Casimir bounds for Mn₁₂ as a closed ladder of 6 rungs with crossed diagonals

All 12 sites are Mn²⁺ (s = 5/2). H = Σ J Sᵢ·Sⱼ over 30 bonds (model values, cm⁻¹):
J = 6 on 1–8, 1–12, 2–7, 2–9, 3–8, 3–10, 4–9, 4–11, 5–10, 5–12, 6–7, 6–11
J = 4 on the path 1–2–…–6, the path 7–8–…–12, 1–6, 1–7, 2–8, 3–9, 4–10, 5–11, 6–12, 7–12
Bound E₀, the lowest of its 2.2×10⁹ energies, by splitting H into solvable pieces.

Bounds, including those in the coupled state's steps, are rounded outwards (lower ones down, upper ones up). Gaps, the slack and its shares come from the printed numbers.

If H is a sum of pieces, E₀ is at least the sum of their lowest eigenvalues. S(A) sums the spins on the sites A, so S(A)² = Σ s(s+1) + 2Σ Sᵢ·Sⱼ. Two such spins of sizes a and b, coupled to c (written a ⊗ b → c), have S(A)·S(B) = [c(c+1) − a(a+1) − b(b+1)]/2. Images are under the 24 symmetries generated by (1 2)(3 6)(4 5)(7 8)(9 12)(10 11), (1 6 5 4 3 2)(7 12 11 10 9 8) and (1 7)(2 8)(3 9)(4 10)(5 11)(6 12).

Minimizing each bond, E₀ ≥ −18×4×(5/2)×(5/2 + 1) − 12×6×(5/2)×(5/2 + 1) = −1260. That would need S₁·S(2,6,7,8,12) = −5×8.75 = −43.75, below its minimum −33.75.

A star is a site with some of its neighbours. A linear program shares the couplings among stars:
  2 S₁·S(2,6,7,8,12) ≥ −2×(5/2)×(25/2 + 1) = −67.5 [12 images]
  S₁·S(8,12) ≥ −(5/2)×(5 + 1) = −15 [12 images]
Pairs in several pieces get their full J: 2×2 = 4 on 1–2, 1–7; 2×2 + 2×1 = 6 on 1–8 (and pairs equivalent by symmetry). So E₀ ≥ −12×67.5 − 12×15 = −990. No weights do better: ⟨Sᵢ·Sⱼ⟩ = −6.25 on 1–2, 1–7; −7.5 on 1–8 (and images) obeys all such inequalities at this energy. But it makes S(1,2,7,8)² = 35 + 2×(−4×6.25 − 2×7.5) = −45, below its minimum 0.

Adding triangles and tetrahedra:
  S₁·S(2,8,12) ≥ −(5/2)×(15/2 + 1) = −21.25 [24 images]
  S(1,2,7,8)² ≥ 0 [6 images]
Pairs in several pieces get their full J: 2 + 2×1 = 4 on 1–2; 2×2 = 4 on 1–7; 2 + 4×1 = 6 on 1–8 (and pairs equivalent by symmetry). Subtract the squares' s(s+1) terms, 24×8.75 = 210. So E₀ ≥ −24×21.25 − 210 = −720. Bicliques such as S(1,7)·S(2,6,8,12) gain nothing.

S(A)², S(B)² and S(A)·S(B) commute, so mixed pieces are solvable too, bonded or not:
  2 S(1,7)·S(2,6,8,12) + 2 S(1,7)² is least at 5 ⊗ 10 → 5: 2×(−55) + 2×30 = −50 [6 images]
  S₁·S(8,12) ≥ −(5/2)×(5 + 1) = −15 [12 images]
Pairs in several pieces get their full J: 2×2 = 4 on 1–2; 2×2 + 2×1 = 6 on 1–8 (and pairs equivalent by symmetry). Subtract the squares' s(s+1) terms, 24×8.75 = 210. So E₀ ≥ −6×50 − 12×15 − 210 = −690.

Any state's mean energy bounds E₀ from above. A collinear state with 2, 4, 6, 8, 10, 12 down frustrates 1–7, 2–8, 3–9, 4–10, 5–11, 6–12 and gives −12×37.5 − 12×25 + 6×25 = −600. In a coupled state Sᵢ acts as gᵢS(A) (projection theorem), with g = 1 at first. Joining A to B adds the energy K times the product S(A)·S(B), where K = Σ J gᵢgⱼ over the bonds between them:
  Align S(1,3,7,9) to 10: g = 1/4, inner bonds 2×4×6.25 = 50.
  Align S(4,6,10,12) to 10: g = 1/4, inner bonds 2×4×6.25 = 50.
  S(1,3,7,9) with S₈, 10 ⊗ 5/2 → 15/2: product (63.75 − 110 − 8.75)/2 = −27.5, K = 2×6×(1/4) + 2×4×(1/4) = 5, energy −137.5; g scales by (110 − 27.5)/63.75 = 22/17 and −5/17.
  S(4,6,10,12) with S₅, 10 ⊗ 5/2 → 15/2: product (63.75 − 110 − 8.75)/2 = −27.5, K = 2×4×(1/4) + 2×6×(1/4) = 5, energy −137.5; g scales by (110 − 27.5)/63.75 = 22/17 and −5/17.
  S(1,3,7,8,9) with S₁₁, 15/2 ⊗ 5/2 → 10: product (110 − 63.75 − 8.75)/2 = 18.75, K = 0, energy 0; g scales by (63.75 + 18.75)/110 = 3/4 and 1/4.
  S₂ with S(4,5,6,10,12), 5/2 ⊗ 15/2 → 10: product (110 − 8.75 − 63.75)/2 = 18.75, K = 0, energy 0; g scales by (8.75 + 18.75)/110 = 1/4 and 3/4.
  S(1,3,7,8,9,11) with S(2,4,5,6,10,12), 10 ⊗ 10 → 0: product (0 − 110 − 110)/2 = −110, K = 4×4×(33/136)×(1/4) + 4×4×(33/136)×(33/136) + 4×6×(33/136)×(33/136) + 4×6×(33/136)×(1/4) + 2×4×(−15/68)×(1/4) > 4.34039, energy < −477.44.
So E₀ ≤ 2×50 − 2×137.5 − 477.44 = −652.44, with S = 0.

method | certified E₀ | relative gap to −666.70
30 bonds | ≥ −1260.00 | 89%
+ 312 stars | ≥ −990.00 | 48%
+ 30 triangles and tetrahedra | ≥ −720.00 | 8.0%
+ 72 bicliques | ≥ −720.00 | 8.0%
18 pieces as above | ≥ −690.00 | 3.5%
SDP, ⟨O†O⟩ ≥ 0 for O linear in the spins (7 moments, <0.1 s) | ≥ −840.01 | 26%
SDP, O quadratic (135 moments, 0.1 s) | ≥ −667.32 | 0.093%
collinear | ≤ −600.00 | 10%
coupled | ≤ −652.44 | 2.1%
matrix-product state (80 multiplets kept, S = 0, 2 s) | ≤ −666.70 | 0

Uncertified ⟨Sᵢ·Sⱼ⟩, averaged over images, in the matrix-product state (coupled state in brackets): −6.50 (−6.67) on 1–2, 6.17 (6.19) on 1–7, −6.98 (−6.67) on 1–8. The last split's slack, −666.7 + 690 = 23.3, divides among its pieces by how far their means in that state (from unrounded correlations) exceed their minima:
piece | mean | minimum | share with images
S₁·S(8,12) | −13.96 | −15 | 54%
2 S(1,7)·S(2,6,8,12) + 2 S(1,7)² | −48.2 | −50 | 46%